When does the finite-range well r(1 − r²)² first bind in the d wave? Pointwise and averaged bounds

Take H = −∇² − g v(r) (ħ = 1, mass ½) in the continuum in three dimensions, with v(r) = r(1 − r²)² for r < 1 and v = 0 beyond. Bound states with ℓ = 2 appear at g = g₁, g₂, …. Write the radial function at zero energy as r²f, and bound g₁ by iterating from f₀ = 1. Compare the start 1 − 5r²/7, and the case of ℓ = 3.

Bounds are rounded outwards (lower ones down, upper ones up), and Temple's parameter ρ is rounded down. Errors and gaps come from the printed numbers.

Let h = Gf be the bounded solution of −h″ − 6h′/r = v f on r ≤ 1 with h′(1) = −5h(1), which joins on to the radial function 1/r³ outside. G has a positive kernel and eigenvalues 1/gⱼ, so g₁ lies between the extremes of f/Gf for any positive f (Collatz–Wielandt). Put fₙ₊₁ = Gfₙ.

v f₀ = r − 2r³ + r⁵
f₁ = 8/525 − r³/24 + r⁵/25 − r⁷/84
f₀/f₁ has its minimum 1/(8/525) = 525/8 = 65.625 at r = 0, and has its maximum 1/(1/600) = 600 at r = 1. Indeed f₀ − (525/8)f₁ = r³(175 − 168r² + 50r⁴)/64 ≥ 0.
v f₁ = 8r/525 − 16r³/525 − r⁴/24 + 8r⁵/525 + 37r⁶/300 − 187r⁸/1400 + 67r¹⁰/1050 − r¹²/84
f₂ = 437/2940000 − r³/1575 + 8r⁵/13125 + r⁶/1584 − 2r⁷/11025 − 37r⁸/31200 + 187r¹⁰/210000 − 67r¹²/214200 + r¹⁴/22344
f₁/f₂ has its minimum (8/525)/(437/2940000) = 44800/437 ≈ 102.52 at r = 0, and has its maximum (1/600)/(2518/259813125) = 3464175/20144 ≈ 171.97 at r = 1. Then f₃ and f₄ are found in the same way, but not written out.

G is symmetric, so aᵢ₊ⱼ = ∫₀¹ r⁶ v fᵢ fⱼ dr depends only on i + j, and each aₖ/aₖ₊₁ is a Rayleigh quotient above g₁.
a₀ = 1/8 − 1/5 + 1/12 = 1/120 ≈ 0.008333333
a₁ = 1/525 − 8/2625 − 1/264 + 2/1575 + 37/3900 − 187/21000 + 67/17850 − 1/1596 = 2518/51962625 ≈ 0.00004845791, a₀/a₁ = 3464175/20144 ≈ 171.9706
a₂ ≈ 3.361860×10⁻⁷, a₁/a₂ ≈ 144.1402
a₃ ≈ 2.442196×10⁻⁹, a₂/a₃ ≈ 137.6573
a₄ ≈ 1.799546×10⁻¹¹, a₃/a₄ ≈ 135.7118

Temple's inequality needs a number ρ ≤ g₂. Here Tr G = ∫₀¹ r v dr/5 = 8/525 ≈ 0.015238, so g₁ ≤ a₁/a₂ ≤ 144.2 gives g₂ ≥ 1/(8/525 − 1/144.2) ≥ 120, which is no use, being below g₁. Likewise Tr G² = 41/630000 ≈ 0.000065079 gives g₂ ≥ 242. With ρ = 242, g₁ ≥ (ρaₖ₊₁ − aₖ)/(ρaₖ₊₂ − aₖ₊₁) if the numerator is positive, and k = 0 gives about 0.00339348/0.0000328991. The row for fₙ gives the extremes of fₙ₋₁/fₙ, and then Temple's lower and Rayleigh's upper bound from the unrounded moments up to a₂ₙ, each pair with its relative gap.

iterate | least ratio | greatest | gap/g₁ | Temple | Rayleigh | gap/g₁
f₁ | 65 | 600 | 397% | 103 | 144.2 | 31%
f₂ | 102 | 172 | 52% | 133.2 | 135.72 | 1.9%
f₃ | 120 | 144.2 | 18% | 134.57 | 134.86 | 0.22%
f₄ | 129.2 | 137.7 | 6.3% | 134.713 | 134.748 | 0.026%

A validated node count gives 134.7325 < g₁ < 134.7326, and g₂ ≈ 378.6. Measured from the middle of that interval, the last step divided the least ratio's error by 2.7 and Rayleigh's by 8.2. Knowing g₂ ≥ 378 would raise Temple's bound at f₂ to 134.62, and cut its error from 1.1% to 0.084%.

Starting instead from f₀ = 1 − 5r²/7:
v f₀ = r − 19r³/7 + 17r⁵/7 − 5r⁷/7
f₁ = 128/11025 − r³/24 + 19r⁵/350 − 17r⁷/588 + 5r⁹/882
f₀/f₁ has an interior minimum just above 85 at r ≈ 0.14, and has its maximum (2/7)/(29/29400) = 8400/29 ≈ 289.66 at r = 1.
v f₁ = 128r/11025 − 256r³/11025 − r⁴/24 + 128r⁵/11025 + 289r⁶/2100 − 5267r⁸/29400 + 53r¹⁰/450 − 71r¹²/1764 + 5r¹⁴/882
f₂ = 3221/30870000 − 16r³/33075 + 128r⁵/275625 + r⁶/1584 − 32r⁷/231525 − 289r⁸/218400 + 5267r¹⁰/4410000 − 53r¹²/91800 + 71r¹⁴/469224 − 5r¹⁶/296352
f₁/f₂ has its minimum (128/11025)/(3221/30870000) = 358400/3221 ≈ 111.27 at r = 0, and has its maximum (29/29400)/(557929/89115901875) = 703227525/4463432 ≈ 157.55 at r = 1.
a₀ = 1/8 − 12/35 + 107/294 − 60/343 + 25/784 = 251/82320 ≈ 0.003049077
a₁ ≈ 0.000020438254, a₀/a₁ ≈ 149.1848
a₂ ≈ 1.4710949×10⁻⁷, a₁/a₂ ≈ 138.9323
So a₁/a₂ gives g₁ ≤ 139.0, an error of 3.2% instead of 7.0%, and f₁/f₂ lies between 111 and 158, a gap of 35% instead of 52%.

For ℓ = 3, the radial function is r³f, −h″ − 8h′/r = v f with h′(1) = −7h(1), and aᵢ₊ⱼ = ∫₀¹ r⁸ v fᵢ fⱼ dr. From f₀ = 1:
v f₀ = r − 2r³ + r⁵
f₁ = 8/735 − r³/30 + r⁵/30 − r⁷/98
f₀/f₁ has its minimum 1/(8/735) = 735/8 = 91.875 at r = 0, and has its maximum 1/(1/1470) = 1470 at r = 1. Indeed f₀ − (735/8)f₁ = r³(49 − 49r² + 15r⁴)/16 ≥ 0.
v f₁ = 8r/735 − 16r³/735 − r⁴/30 + 8r⁵/735 + r⁶/10 − 27r⁸/245 + 79r¹⁰/1470 − r¹²/98
f₂ = 69/960400 − 4r³/11025 + 4r⁵/11025 + r⁶/2340 − 4r⁷/36015 − r⁸/1200 + 27r¹⁰/41650 − 79r¹²/335160 + r¹⁴/28812
f₁/f₂ has its minimum (8/735)/(69/960400) = 31360/207 ≈ 151.50 at r = 0, and has its maximum (1/1470)/(4664/2268404775) = 3086265/9328 ≈ 330.86 at r = 1.
a₀ = 1/10 − 1/6 + 1/14 = 1/210 ≈ 0.004761905
a₁ = 4/3675 − 4/2205 − 1/390 + 4/5145 + 1/150 − 27/4165 + 79/27930 − 1/2058 = 4664/324057825 ≈ 0.00001439249, a₀/a₁ = 3086265/9328 ≈ 330.8603
a₂ ≈ 5.6063124×10⁻⁸, a₁/a₂ = 11966976/46615 ≈ 256.7194
a₃ ≈ 2.3601416×10⁻¹⁰, a₂/a₃ ≈ 237.5414
a₄ ≈ 1.0221314×10⁻¹², a₃/a₄ ≈ 230.9039
Tr G³ ≈ 9.4715×10⁻⁸ and g₁ ≤ a₁/a₂ ≤ 256.8 allow ρ = 303. Temple's quotient at f₂ is about (1.54492×10⁻⁸)/(7.36917×10⁻¹¹), so the moments give 209 ≤ g₁ ≤ 231.0, while f₁/f₂ lies between 151 and 331. These gaps are 9.7% and 79% of the node count's g₁ ≈ 226.5.